BN¹¹⁺ at a bond length of 0.2: a moment bootstrap for the energy, and which identities to add

An electron moves around two fixed nuclei on the z axis: A, of charge 7, at z = −0.1, and B, of charge 5, at z = 0.1. Its distances are a from A and b from B. E is the ground-state energy. In atomic units, without the constant Coulomb energy between A and B,
  H = −∇²/2 + V, with V = −7/a − 5/b.
A large variational calculation gives E ≈ −49.7575 (computed), and the continuum starts at 0. The task is to prove a lower bound without a basis set.

The configurations are |a − b| ≤ 0.2 ≤ a + b. Let c = (a² + b² − 0.04)/(2ab), the cosine of the angle between the directions to A and B. The lowest state is unique and has no nodes, so it is a function of a and b. With Δ = ∇²,
  |∇a|² = 1, |∇b|² = 1, ∇a·∇b = c, Δa = 2/a, Δb = 2/b.

Let ψ be the lowest state, ⟨X⟩ the mean of X with weight |ψ|², and g = ∇ ln ψ. For any function f, ⟨f(H − E)⟩ = 0, which after integrating by parts reads
  ⟨f|g|²/2 + f(V − E) − Δf/4⟩ = 0.
For any vector field Y, integrating by parts gives
  ⟨Y·g + div Y/2⟩ = 0,
where div(h∇v) = ∇h·∇v + hΔv. Here Y and ∇f must stay bounded near the charges, have no jumps, and grow at most like a power, so that no boundary term is left. The bootstrap keeps a few of these identities, forgets that they come from a wave function, and allows any probability distribution of the configuration and of g that satisfies them. The bound is the lowest energy of any allowed distribution. An identity that this distribution already satisfies can't improve it alone. One that it violates may not either, if other distributions tie with it. To prove a bound, add the identities with multipliers, so that f and Y become sums. Completing the square in g gives
  ⟨f(V − E) − Δf/4 + div Y/2 − |Y|²/(2f)⟩ ≤ 0, provided that f ≥ 0.
So if the function in these brackets is nowhere negative with E₀ in place of E, then (E − E₀)⟨f⟩ ≥ 0, and E ≥ E₀. “Proved” means that this was verified rigorously for all configurations by Bernstein subdivision. Proved bounds are rounded down, and the gaps and their percentages come from the bounds and E as printed. Limits are for ε → 0⁺, and a vanishing probability can still add to a mean that is large there. The distributions are rounded, so they meet even the kept identities only to within about 3% of their terms.

Each round scans a list of 20 simple identities for single additions, taking each f with its matching Y. It also looks for groups, by adding all the identities up to some degree and, if they gain, dropping the least useful in turn. It sets aside additions that gain too little, are numerically doubtful, or would bring more than 6 new identities or 17 in all. Of the rest it keeps the one with the largest estimate of ln(old gap/new gap)/(n + 1), even if another has a better bound. Here n is the number of identities added, and the gap is to the computed E. Any other additions shown are picked afterwards, and only if their bounds are worse and don't nearly tie. The tests on the distributions also come afterwards, and play no part in the choice.

Start with (1), (2) and (3):
  (1) f = 1: ⟨|g|²⟩/2 − 7⟨1/a⟩ − 5⟨1/b⟩ − E = 0.
  (2) Y = ∇a: ⟨∇a·g⟩ + ⟨1/a⟩ = 0.
  (3) Y = ∇b: ⟨∇b·g⟩ + ⟨1/b⟩ = 0.
With f = 1 and Y = 7∇a + 5∇b, E ≥ −72 is proved, which leaves a gap of 22 to the computed E.
The allowed distribution with the lowest energy is about this one (computed), which no wave function has:
  probability 1 at a = 0.2, b = 0.4 (on the axis, on the side of A), with g = −7∇a − 5∇b
  probability 9.5ε at a = 0.2 + ε, b = ε (at B), with g = −7∇a − 5∇b
  probability 7ε at a = ε, b = 0.2 + ε (at A), with g = −7∇a − 5∇b

Round 1. Some of the candidate identities, tested on this distribution with E = −72:
  (4) f = b: ⟨b|g|²⟩/2 − ⟨1/b⟩/2 − 5 − 7⟨b/a⟩ − E⟨b⟩ = 0.
    Here the left side is 28.8 − 6.0 − 5.0 − 23.8 + 28.8 ≈ 22.8.
  (5) Y = b∇a: ⟨b∇a·g⟩ + ⟨b/a⟩ + ⟨c⟩/2 = 0.
    Here the left side is −4.80 + 3.40 + 0.50 ≈ −0.90.
  (6) Y = a∇a: ⟨a∇a·g⟩ + 3/2 = 0.
    Here the left side is −2.40 + 1.50 ≈ −0.90.
  (7) Y = b∇b: ⟨b∇b·g⟩ + 3/2 = 0.
    Here the left side is −4.80 + 1.50 ≈ −3.30.
  (8) f = ab²: ⟨ab²|g|²⟩/2 − 3⟨a⟩/2 − ⟨b²/a⟩/2 − 5⟨ab⟩ − 7⟨b²⟩ − ⟨bc⟩ − E⟨ab²⟩ = 0.
    Here the left side is 2.30 − 0.30 − 0.54 − 0.40 − 1.12 − 0.40 + 2.30 ≈ 1.84.
  (9) Y = ab²∇a: ⟨ab²∇a·g⟩ + 3⟨b²⟩/2 + ⟨abc⟩ = 0.
    Here the left side is −0.384 + 0.240 + 0.080 ≈ −0.064.
  (10) Y = ab²∇b: ⟨ab²∇b·g⟩ + 2⟨ab⟩ + ⟨b²c⟩/2 = 0.
    Here the left side is −0.384 + 0.160 + 0.080 ≈ −0.144.
  (11) f = a²: ⟨a²|g|²⟩/2 − 3/2 − 5⟨a²/b⟩ − 7⟨a⟩ − E⟨a²⟩ = 0.
    Here the left side is 2.88 − 1.50 − 2.40 − 1.40 + 2.88 ≈ 0.46.
  (12) Y = a²∇a: ⟨a²∇a·g⟩ + 2⟨a⟩ = 0.
    Here the left side is −0.480 + 0.400 ≈ −0.080.
  (13) Y = a²∇b: ⟨a²∇b·g⟩ + ⟨a²/b⟩ + ⟨ac⟩ = 0.
    Here the left side is −0.480 + 0.480 + 0.200 ≈ 0.200.
  (14) f = a: ⟨a|g|²⟩/2 − ⟨1/a⟩/2 − 7 − 5⟨a/b⟩ − E⟨a⟩ = 0.
    Here the left side is 14.4 − 6.0 − 7.0 − 12.0 + 14.4 ≈ 3.8.
  (15) Y = a∇b: ⟨a∇b·g⟩ + ⟨a/b⟩ + ⟨c⟩/2 = 0.
    Here the left side is −2.40 + 2.40 + 0.50 ≈ 0.50.
Adding identities to those kept so far would give (computed):
  (8), (9) and (10): no gain (meaning under about 1% of what is left to gain)
  (11), (12) and (13): E ≥ −57.8
  (6), (14) and (15): E ≥ −56.6
  (4), (5), (6) and (7): E ≥ −51.0
Keep (4), (5), (6) and (7). Leaving one of them out would give, for example (computed):
  (4), (5) and (6) alone: E ≥ −53.3
  (4), (5) and (7) alone: E ≥ −56.2
With f = 1 + 1.47b and Y = (3.08 − 5.2a + 30b)∇a + (6.57 − 10b)∇b, E ≥ −51.07 is proved, which leaves a gap of 1.3.
The allowed distribution with the lowest energy is about this one (computed), which no wave function has:
  probability 0.505 at a = 0.125, b = 0.237 (on the side of A), with g = −7.08∇a − 3.11∇b
  probability 0.44 at a = 0.222, b = 0.099 (on the side of B), with g = −4.27∇a − 4.87∇b
  probability 0.035 at a = 0.9, b = 1.1 (on the axis, on the side of A), with g = −12∇a + 1.7∇b
  probability 0.02 at a = 0.013, b = 0.187 (between A and B, on the side of A), with g = −6.76∇a − 3.69∇b

Round 2. Some of the candidate identities, tested on this distribution with E = −51.07:
  (14) as above.
    Here the left side is 7.24 − 3.80 − 7.00 − 6.42 + 9.83 ≈ −0.15.
  (16) f = b²: ⟨b²|g|²⟩/2 − 3/2 − 7⟨b²/a⟩ − 5⟨b⟩ − E⟨b²⟩ = 0.
    Here the left side is 3.56 − 1.50 − 2.43 − 1.03 + 3.87 ≈ 2.47.
  (15) as above.
    Here the left side is −1.42 + 1.28 + 0.24 ≈ 0.10.
Adding identities to those kept so far would give (computed):
  (14), (15) and (16): E ≥ −50.24
  (15): E ≥ −50.89
Keep (14), (15) and (16). Leaving one of them out would give, for example (computed):
  (14) and (16) alone: E ≥ −50.70
  (14) and (15) alone: E ≥ −50.87
With f = 1 − 0.4a + 0.53b + 0.6b² and Y = (4.39 − 8.2a + 17b)∇a + (4.245 + 4a − 6.3b)∇b, E ≥ −50.25 is proved, which leaves a gap of 0.49.
The allowed distribution with the lowest energy is about this one (computed), which no wave function has:
  probability 0.44 at a = 0.084, b = 0.211 (on the side of A), with g = −6.6∇a − 2.94∇b
  probability 0.25 at a = 0.202, b = 0.074 (on the side of B), with g = −4.15∇a − 4.77∇b
  probability 0.23 at a = 0.251, b = 0.335 (on the side of A), with g = −7.01∇a − 2.74∇b
  probability 0.08 at a = 0.55, b = 0.35 (on the axis, on the side of B), with g = −5.61∇a − 4.08∇b

Round 3. Some of the candidate identities, tested on this distribution with E = −50.25:
  (17) Y = b²∇b: ⟨b²∇b·g⟩ + 2⟨b⟩ = 0.
    Here the left side is −0.419 + 0.433 ≈ 0.014.
  (11) as above.
    Here the left side is 2.12 − 1.50 − 1.32 − 1.32 + 2.61 ≈ 0.59.
  (18) Y = b²∇a: ⟨b²∇a·g⟩ + ⟨b²/a⟩ + ⟨bc⟩ = 0.
    Here the left side is −0.488 + 0.361 + 0.124 ≈ −0.003.
  (12) as above.
    Here the left side is −0.444 + 0.378 ≈ −0.066.
  (13) as above.
    Here the left side is −0.429 + 0.265 + 0.113 ≈ −0.051.
  (8) as above.
    Here the left side is 0.597 − 0.284 − 0.180 − 0.231 − 0.396 − 0.124 + 0.693 ≈ 0.075.
  (9) as above.
    Here the left side is −0.126 + 0.085 + 0.034 ≈ −0.007.
  (10) as above.
    Here the left side is −0.116 + 0.093 + 0.019 ≈ −0.004.
Adding identities to those kept so far would give (computed):
  (18): E ≥ −50.23
  (11), (12) and (13): E ≥ −50.10
  (11), (13) and (17): E ≥ −50.02
  (8), (9) and (10): E ≥ −50.21
Keep (11), (13) and (17). Leaving one of them out would give, for example (computed):
  (11) and (17) alone: E ≥ −50.09
  (13) and (17) alone: E ≥ −50.12
With f = 1 − 0.6a − 0.36b + 1.3a² + 1.7b² and Y = (4.734 − 6.3a + 9.7b)∇a + (3.366 + 4a − 8.1b + 10a² + 10b²)∇b, E ≥ −50.04 is proved, which leaves a gap of 0.28.
The allowed distribution with the lowest energy is about this one (computed), which no wave function has:
  probability 0.381 at a = 0.082, b = 0.199 (on the side of A), with g = −6.44∇a − 2.66∇b
  probability 0.25 at a = 0.202, b = 0.079 (on the side of B), with g = −4.63∇a − 4.38∇b
  probability 0.18 at a = 0.357, b = 0.276 (on the side of B), with g = −5.26∇a − 4.68∇b
  probability 0.13 at a = 0.225, b = 0.349 (on the side of A), with g = −6.62∇a − 3.13∇b
  probability 0.059 at a = 0.21, b = 0.41 (on the axis, on the side of A), with g = −6.91∇a − 2.81∇b
  probability 0.34ε at a = ε, b = 0.2 + ε (at A), with g = −6.7∇a − 2.15∇b

Round 4. Some of the candidate identities, tested on this distribution with E = −50.04:
  (19) Y = ab∇b: ⟨ab∇b·g⟩ + 3⟨a⟩/2 + ⟨bc⟩/2 = 0.
    Here the left side is −0.345 + 0.281 + 0.061 ≈ −0.003.
  (8) as above.
    Here the left side is 0.519 − 0.281 − 0.181 − 0.216 − 0.393 − 0.123 + 0.605 ≈ −0.070.
  (9) as above.
    Here the left side is −0.108 + 0.084 + 0.030 ≈ 0.006.
  (18) as above.
    Here the left side is −0.482 + 0.361 + 0.123 ≈ 0.002.
  (10) as above.
    Here the left side is −0.102 + 0.086 + 0.019 ≈ 0.003.
Adding identities to those kept so far would give (computed):
  (18): E ≥ −50.017
  (8), (9), (10) and (19): E ≥ −49.947
  (19): E ≥ −50.017
Keep (8), (9), (10) and (19). Leaving one of them out would give, for example (computed):
  (8), (9) and (19) alone: E ≥ −50.017
  (8), (10) and (19) alone: E ≥ −50.017
  (8), (9) and (10) alone: E ≥ −49.989
With f = 1 − 0.3a − 0.357b + a² + 0.9b² and Y = (5.448 − 7.06a + 6b + 30ab²)∇a + (2.767 + 8.3a − 6.4b + 8a² − 8ab + 10b² − 30ab²)∇b, E ≥ −49.954 is proved, which leaves a gap of 0.20.

With 17 identities, the gap is 0.88% of the first one, and 0.39% of the binding energy.